Sharing out the kinetic energy in H₅⁴⁺ as a piece of the face-centred cubic lattice

Nuclei 1–5, each of charge 1, are fixed at (0,0,0), (1,0,1), (1,2,1), (2,1,1) and (3,2,1), in units of 1/√2. An electron in ℝ³, at distances r₁, …, r₅ from them, has H = −½Δ − 1/r₁ − … − 1/r₅ in atomic units. How well do fragments of fewer than 5 nuclei bound its ground energy E from below?

Bounds are rounded outwards (lower ones down, upper ones up). Gaps, and the percentages of them closed, come from the printed bounds.

The point group is C₁, and no two sites are equivalent. The distances are
site | to 1 | to 2 | to 3 | to 4 | to 5
1 | 0 | 1 | 1.73 | 1.73 | 2.65
2 | 1 | 0 | 1.41 | 1 | 2
3 | 1.73 | 1.41 | 0 | 1 | 1.41
4 | 1.73 | 1 | 1 | 0 | 1
5 | 2.65 | 2 | 1.41 | 1 | 0

If H is an average of Hamiltonians with charges on fewer sites, E is at least the average of their ground energies, since H's ground state is a trial state for each of these fragments. Single atoms do best with charge 5 each and the weights 1/5, 1/5, 1/5, 1/5 and 1/5, which gives E ≥ −12.5. For more sites, a search with linear programs picks weights, and charges in steps of 0.5. Beyond pairs it skips some sets of sites, favouring the most spread out. Pairs are certified in spheroidal coordinates, larger fragments by Birman–Schwinger.

With nearest-neighbour pairs:
−½Δ − 3/r₁ − 3/r₂ (sites 1 apart) ≥ −8.199, weight 1/3
−½Δ − 3/r₃ − 1.5/r₄ (sites 1 apart) ≥ −6.065, weight 1/3
−½Δ − 1.5/r₄ − 3/r₅ (sites 1 apart) ≥ −6.065, weight 1/3
The charges add up: (1/3)(3) = 1 on {1}; (1/3)(3) = 1 on {2}; (1/3)(3) = 1 on {3}; (1/3)(1.5) + (1/3)(1.5) = 1 on {4}; (1/3)(3) = 1 on {5}. So E ≥ −(1/3)(8.199) − (1/3)(6.065) − (1/3)(6.065) ≥ −6.777.

With all pairs:
−½Δ − 2.5/r₁ − 2.5/r₄ (sites 1.73 apart) ≥ −4.805, weight 2/5
−½Δ − 2.5/r₂ − 2.5/r₃ (sites 1.41 apart) ≥ −5.267, weight 1/5
−½Δ − 2.5/r₂ − 2.5/r₅ (sites 2 apart) ≥ −4.528, weight 1/5
−½Δ − 2.5/r₃ − 2.5/r₅ (sites 1.41 apart) ≥ −5.267, weight 1/5
The charges add up: (2/5)(2.5) = 1 on {1}; (1/5)(2.5) + (1/5)(2.5) = 1 on {2}; (1/5)(2.5) + (1/5)(2.5) = 1 on {3}; (2/5)(2.5) = 1 on {4}; (1/5)(2.5) + (1/5)(2.5) = 1 on {5}. So E ≥ −(2/5)(4.805) − (1/5)(5.267) − (1/5)(4.528) − (1/5)(5.267) ≥ −4.935.

With triples:
−½Δ − 1.5/r₁ − 1.5/r₂ − 2/r₅ (sites 1, 2.65, 2 apart) ≥ −3.753, weight 2/41
−½Δ − 2/r₁ − 1/r₃ − 2/r₄ (sites 1.73, 1.73, 1 apart) ≥ −4.335, weight 17/41
−½Δ − 2/r₁ − 1.5/r₄ − 1.5/r₅ (sites 1.73, 2.65, 1 apart) ≥ −3.862, weight 2/41
−½Δ − 2/r₂ − 1.5/r₃ − 1.5/r₅ (sites 1.41, 2, 1.41 apart) ≥ −4.085, weight 4/41
−½Δ − 2/r₂ − 1.5/r₃ − 2/r₅ ≥ −4.516, weight 12/41
−½Δ − 1.5/r₂ − 1/r₄ − 1/r₅ (sites 1, 2, 1 apart) ≥ −2.818, weight 4/41
The charges add up: (2/41)(1.5) + (17/41)(2) + (2/41)(2) = 1 on {1}; (2/41)(1.5) + (4/41)(2) + (12/41)(2) + (4/41)(1.5) = 1 on {2}; (17/41)(1) + (4/41)(1.5) + (12/41)(1.5) = 1 on {3}; (17/41)(2) + (2/41)(1.5) + (4/41)(1) = 1 on {4}; (2/41)(2) + (2/41)(1.5) + (4/41)(1.5) + (12/41)(2) + (4/41)(1) = 1 on {5}. So E ≥ −(2/41)(3.753) − (17/41)(4.335) − (2/41)(3.862) − (4/41)(4.085) − (12/41)(4.516) − (4/41)(2.818) ≥ −4.165.

With quadruples:
−½Δ − 0.5/r₁ − 1/r₂ − 1/r₃ − 1.5/r₄ (sites 1, 1.73, 1.73, 1.41, 1, 1 apart) ≥ −3.467, weight 4/13
−½Δ − 1/r₁ − 1/r₂ − 1/r₃ − 1.5/r₄ ≥ −3.837, weight 1/13
−½Δ − 1/r₁ − 1.5/r₂ − 1.5/r₃ − 2/r₅ (sites 1, 1.73, 2.65, 1.41, 2, 1.41 apart) ≥ −4.646, weight 4/13
−½Δ − 1.5/r₁ − 1/r₂ − 1.5/r₄ − 1.5/r₅ (sites 1, 1.73, 2.65, 1, 2, 1 apart) ≥ −4.469, weight 2/13
−½Δ − 1.5/r₁ − 1/r₃ − 1/r₄ − 1/r₅ (sites 1.73, 1.73, 2.65, 1, 1.41, 1 apart) ≥ −3.255, weight 1/13
−½Δ − 1.5/r₁ − 1/r₃ − 1.5/r₄ − 1/r₅ ≥ −3.982, weight 1/13
The charges add up: (4/13)(0.5) + (1/13)(1) + (4/13)(1) + (2/13)(1.5) + (1/13)(1.5) + (1/13)(1.5) = 1 on {1}; (4/13)(1) + (1/13)(1) + (4/13)(1.5) + (2/13)(1) = 1 on {2}; (4/13)(1) + (1/13)(1) + (4/13)(1.5) + (1/13)(1) + (1/13)(1) = 1 on {3}; (4/13)(1.5) + (1/13)(1.5) + (2/13)(1.5) + (1/13)(1) + (1/13)(1.5) = 1 on {4}; (4/13)(2) + (2/13)(1.5) + (1/13)(1) + (1/13)(1) = 1 on {5}. So E ≥ −(4/13)(3.467) − (1/13)(3.837) − (4/13)(4.646) − (2/13)(4.469) − (1/13)(3.255) − (1/13)(3.982) ≥ −4.036.

All 5 nuclei together, with 8 Sturmian shells each, give −3.8708 ≤ E ≤ −3.8620 in 1.1 s. Gaps are measured from −3.8620.
fragments | site sets tried | lower | gap/(−E) | previous gap closed | added time
atoms | 5 | −12.5 | 224% | – | –
nearest-neighbour pairs | 4 | −6.777 | 75% | 66% | 0.3 s
all pairs | 10 | −4.935 | 28% | 63% | 0.2 s
triples | 7 | −4.165 | 7.8% | 72% | 16 s
quadruples | 4 | −4.036 | 4.5% | 43% | 22 s

By weight, the chosen pairs are 1.66 apart, against 1.49 over all 10 pairs. Searching again without one pair takes −4.935 to −5.175 for {1,4}, −5.134 for {2,5}, −4.976 for {2,3} and −4.976 for {3,5}. The pair bound lets each fragment choose its own state, with these uncertified moments:
state | ⟨−½Δ⟩ | ⟨1/r⟩ at 1 | ⟨1/r⟩ at 2 | ⟨1/r⟩ at 3 | ⟨1/r⟩ at 4 | ⟨1/r⟩ at 5
{1,4}, charges 2.5, 2.5 | 2.73 | 1.51 | – | – | 1.51 | –
{2,3}, charges 2.5, 2.5 | 2.80 | – | 1.61 | 1.61 | – | –
{2,5}, charges 2.5, 2.5 | 2.76 | – | 1.46 | – | – | 1.46
{3,5}, charges 2.5, 2.5 | 2.80 | – | – | 1.61 | – | 1.61
all 5 | 1.3 | 0.742 | 1.12 | 1.09 | 1.38 | 0.813
On average they pay 2.76 of kinetic energy for 7.70 of attraction, where the real state pays 1.3 for 5.2.

The nuclei repel by at least 7.446, so the −6.777 from nearest-neighbour pairs, unlike the atoms' bound, puts this geometry above −0.5, the energy of hydrogen and 4 distant bare nuclei.